Tsirelson's bound for a Bell operator with 5 + 3 observables

Hermitian operators Aᵢ on one system and Bⱼ on another all square to 1. Let E₀ be the least mean of H over all such operators and all states. Does the bound for numbers ±1 still hold?
  (a) H = A₁(B₁ + B₂ + B₃) + A₂(B₁ + B₂ − B₃) + A₃(B₁ + B₂ + B₃) + A₄(B₁ + B₂ + B₃) + A₅(B₂ − B₃)
  (b) H = A₁(B₁ + B₂ + 2B₃) + A₂(B₁ − B₂ + B₃) + A₃(B₁ − 2B₂ − B₃) + A₄(B₁ + B₂ − B₃) + A₅(B₂ + B₃)
  (c) H = A₁(B₁ + B₂ + B₃) + A₂(B₁ + B₂ + B₃) + A₃(B₁ − B₂ − B₃) + A₄(B₁ − B₂ − B₃) + A₅(B₂ + B₃)
  (d) H = A₁(3B₁ + B₂ + B₃) + A₂(3B₁ − B₂ + B₃) + A₃(3B₁ − 2B₂ + 2B₃) + A₄(B₁ − 3B₂ − 3B₃) + A₅(3B₂ − 3B₃)

Bounds are rounded outwards (lower ones down, upper ones up). Percentages come from the rounded numbers as printed.

(a) Write H = Σ AᵢCᵢ. With numbers ±1, the best A's give −Σ|Cᵢ|, and B₁ = 1 loses nothing. The signs of the B's give Σ|Cᵢ| = 10 for +++, 8 for ++−, 6 for +−+, 4 for +−−. So classically H ≥ −10.

For operators, with braces for anticommutators,
  C₁² = 3 + {B₁, B₂} + {B₁, B₃} + {B₂, B₃}
  C₂² = 3 + {B₁, B₂} − {B₁, B₃} − {B₂, B₃}
  C₃² = 3 + {B₁, B₂} + {B₁, B₃} + {B₂, B₃}
  C₄² = 3 + {B₁, B₂} + {B₁, B₃} + {B₂, B₃}
  C₅² = 2 − {B₂, B₃}
Weights are chosen roughly in proportion to 1/√⟨Cᵢ²⟩ at a numerical minimum of ⟨H⟩. The anticommutators cancel or fit into squares: W = 2C₁² + 3C₂² + 2C₃² + 2C₄² + 5C₅² = 37 + 9{B₁, B₂} + 3{B₁, B₃} − 2{B₂, B₃} = 57 − [(−3B₁ + 2B₂ + B₃)² + 3(B₁ − B₂)²] ≤ 57. As ⟨AᵢCᵢ⟩² ≤ ⟨Cᵢ²⟩, Cauchy–Schwarz gives ⟨H⟩² ≤ (1/2 + 1/3 + 1/2 + 1/2 + 1/5)·57 = 1159/10, and E₀ ≥ −10.7657.

In a singlet, spin components along unit vectors a and b have the mean product −a·b, so an Aᵢ along Cᵢ gives minus its length. With Pauli matrices Z and X, take B₁ = Z, B₂ = Z, B₃ = (1/2)Z + (√3/2)X. Then
  C₁ = (5/2)Z + (√3/2)X, of length √7
  C₂ = (3/2)Z − (√3/2)X, of length √3
  C₃ = (5/2)Z + (√3/2)X, of length √7
  C₄ = (5/2)Z + (√3/2)X, of length √7
  C₅ = (1/2)Z − (√3/2)X, of length 1
and ⟨H⟩ = −1 − √3 − 3√7 ≤ −10.6693, which breaks the classical bound.

Hence −10.7657 ≤ E₀ ≤ −10.6693, a gap of 14% of the trial state's violation of the classical bound (10.6693 − 10 = 0.6693).

(b) The signs of the B's give Σ|Cᵢ| = 10 for +++, 4 for ++−, 8 for +−+, 10 for +−−. So classically H ≥ −10.

For operators,
  C₁² = 6 + {B₁, B₂} + 2{B₁, B₃} + 2{B₂, B₃}
  C₂² = 3 − {B₁, B₂} + {B₁, B₃} − {B₂, B₃}
  C₃² = 6 − 2{B₁, B₂} − {B₁, B₃} + 2{B₂, B₃}
  C₄² = 3 + {B₁, B₂} − {B₁, B₃} − {B₂, B₃}
  C₅² = 2 + {B₂, B₃}
Then W = 2C₁² + 4C₂² + 2C₃² + 6C₄² + 3C₅² = 60 + {B₂, B₃} = 62 − [(B₂ − B₃)²] ≤ 62. So ⟨H⟩² ≤ (1/2 + 1/4 + 1/2 + 1/6 + 1/3)·62 = 217/2, and E₀ ≥ −√434/2 ≥ −10.4164.

Take B₁ = Z, B₂ = X, B₃ = X. Then
  C₁ = Z + 3X, of length √10
  C₂ = Z, of length 1
  C₃ = Z − 3X, of length √10
  C₄ = Z, of length 1
  C₅ = 2X, of length 2
and ⟨H⟩ = −4 − 2√10 ≤ −10.3245, which breaks the classical bound.

Hence −10.4164 ≤ E₀ ≤ −10.3245, a gap of 28% of the trial state's violation of the classical bound (10.3245 − 10 = 0.3245).

(c) The signs of the B's give Σ|Cᵢ| = 10 for +++, 4 for ++−, 4 for +−+, 10 for +−−. So classically H ≥ −10.

For operators,
  C₁² = 3 + {B₁, B₂} + {B₁, B₃} + {B₂, B₃}
  C₂² = 3 + {B₁, B₂} + {B₁, B₃} + {B₂, B₃}
  C₃² = 3 − {B₁, B₂} − {B₁, B₃} + {B₂, B₃}
  C₄² = 3 − {B₁, B₂} − {B₁, B₃} + {B₂, B₃}
  C₅² = 2 + {B₂, B₃}
Then W = C₁² + C₂² + C₃² + C₄² + C₅² = 14 + 5{B₂, B₃} = 24 − [5(B₂ − B₃)²] ≤ 24. So ⟨H⟩² ≤ (1 + 1 + 1 + 1 + 1)·24 = 120, and E₀ ≥ −2√30 ≥ −10.9545.

Take B₁ = Z, B₂ = X, B₃ = X. Then
  C₁ = Z + 2X, of length √5
  C₂ = Z + 2X, of length √5
  C₃ = Z − 2X, of length √5
  C₄ = Z − 2X, of length √5
  C₅ = 2X, of length 2
and ⟨H⟩ = −2 − 4√5 ≤ −10.9442, which breaks the classical bound.

Hence −10.9545 ≤ E₀ ≤ −10.9442, a gap of 1.1% of the trial state's violation of the classical bound (10.9442 − 10 = 0.9442).

(d) The signs of the B's give Σ|Cᵢ| = 16 for +++, 12 for ++−, 22 for +−+, 14 for +−−. So classically H ≥ −22.

For operators,
  C₁² = 11 + 3{B₁, B₂} + 3{B₁, B₃} + {B₂, B₃}
  C₂² = 11 − 3{B₁, B₂} + 3{B₁, B₃} − {B₂, B₃}
  C₃² = 17 − 6{B₁, B₂} + 6{B₁, B₃} − 4{B₂, B₃}
  C₄² = 19 − 3{B₁, B₂} − 3{B₁, B₃} + 9{B₂, B₃}
  C₅² = 18 − 9{B₂, B₃}
Then W = 5C₁² + 3C₂² + 2C₃² + 5C₄² + 3C₅² = 271 − 21{B₁, B₂} + 21{B₁, B₃} + 12{B₂, B₃} = 332 − [(3/4)(7B₁ + 4B₂ − 4B₃)² + (1/4)B₁²] ≤ 332. So ⟨H⟩² ≤ (1/5 + 1/3 + 1/2 + 1/5 + 1/3)·332 = 7802/15, and E₀ ≥ −22.8065.

Take B₁ = Z, B₂ = −(12/13)Z − (5/13)X, B₃ = (4/5)Z − (3/5)X. Then
  C₁ = (187/65)Z − (64/65)X, of length √39065/65
  C₂ = (307/65)Z − (14/65)X, of length √94445/65
  C₃ = (419/65)Z − (28/65)X, of length √176345/65
  C₄ = (89/65)Z + (192/65)X, of length √265/5
  C₅ = −(336/65)Z + (42/65)X, of length 42√65/65
and ⟨H⟩ ≤ −22.6944, which breaks the classical bound.

Hence −22.8065 ≤ E₀ ≤ −22.6944, a gap of 16% of the trial state's violation of the classical bound (22.6944 − 22 = 0.6944).